Particular solutions in a convex hexagon

The vertices are A(0, 0), B(4, 0), C(5, 2), D(6, 6), E(1, 6) and F(0, 1), anticlockwise. Enclose the lowest eigenvalues of the continuum −∇² with hard walls.

Bounds are rounded outwards (lower ones down, upper ones up), and the relative error ε is rounded up.

In polar coordinates about a corner, with θ = 0 on the next side and continuous across the polygon, write [ν] = J_ν(0.846r) sin νθ. If ν is a multiple of 180°/angle, this vanishes on both adjacent sides. The sum u of the terms below solves −∇²u = 0.846²u exactly, and is fitted to be small on the walls. Every fit starts from an accurate finite-element estimate of the level.

corner | angle | terms | r, θ at (3, 3) | value there
A | 90° | 0.43[2] − 0.54[4] | 4.243, 45.0° | 0.192
B | 116.57° | 0.8[1.544] + 0.35[3.088] | 3.162, 45.0° | 0.441
C | 167.47° | 0.2[1.075] + 0.77[2.150] − 0.15[3.224] | 2.236, 77.5° | 0.177
D | 75.96° | −0.97[2.370] | 4.243, 45.0° | −0.430
E | 101.31° | 1.97[1.777] − 0.02[3.553] | 3.606, 45.0° | 0.953
F | 168.69° | 0.39[1.067] + 0.59[2.134] − 0.92[3.201] | 3.606, 123.7° | −0.327

side | u at its midpoint, corner by corner | proved bound on its size along the side
AB | −0.3304 + 0.1050 − 0.1253 + 0.3583 = 0.0076 | 0.020
BC | −0.040 − 0.038 − 0.207 + 0.306 = 0.021 | 0.023
CD | −0.198 + 0.086 + 0.331 − 0.215 = 0.004 | 0.022
DE | 0.0908 + 0.0194 + 0.3040 − 0.4068 = 0.0074 | 0.016
EF | 0.0965 + 0.0028 + 0.0331 − 0.1315 = 0.0009 | 0.011
FA | 0.0134 − 0.2820 + 0.2776 + 0.0021 = 0.0111 | 0.012

On the disc of radius 2.15 about (3, 3), the angular mean of u is 1.006 J₀(0.846r), whose square integrates to 1.006²π×2.15²(J₀² + J₁²), with J₀ = 0.329 and J₁ = 0.582 at the rim. So ‖u‖ ≥ 2.56. Then ε = (wall maximum)√area/‖u‖ ≤ 0.023√28.5/2.56 ≤ 0.048, and Moler–Payne puts a level between 0.846²/(1 ± ε), in [0.682, 0.752]. It is λ₁, since finite elements prove λ₂ ≥ 1.49. Longer sums, with the wavenumber refitted, give:

terms | relative error ε | lower | upper | time
16 | 0.034 | 0.693 | 0.743 | 0.2 s
24 | 0.0043 | 0.7159 | 0.7222 | 0.3 s
32 | 8.9×10⁻⁵ | 0.71898 | 0.71912 | 0.4 s
40 | 4.7×10⁻⁶ | 0.7190472 | 0.7190540 | 0.5 s
48 | 3.0×10⁻⁶ | 0.7190484 | 0.7190528 | 0.5 s

With one corner left out and all 32 terms placed at the others, ε is 0.018 without C (ν = 1.075), 0.0093 without B (ν = 1.544), 0.0059 without F (ν = 1.067), 0.0038 without E (ν = 1.777), 0.0012 without D (ν = 2.370) and 0.00018 without A (ν = 2).

Higher levels are enclosed in the same way, and numbered by finite-element bounds on their neighbours.

level | the one before ≤ | the next ≥ | ε, 48 terms | enclosure
2 | 0.720 | 2.06 | 9.8×10⁻⁶ | 1.511695 to 1.511726
3 | 1.52 | 2.61 | 8.2×10⁻⁶ | 2.085568 to 2.085603
4 | 2.09 | 3.06 | 2.1×10⁻⁵ | 2.65308 to 2.65320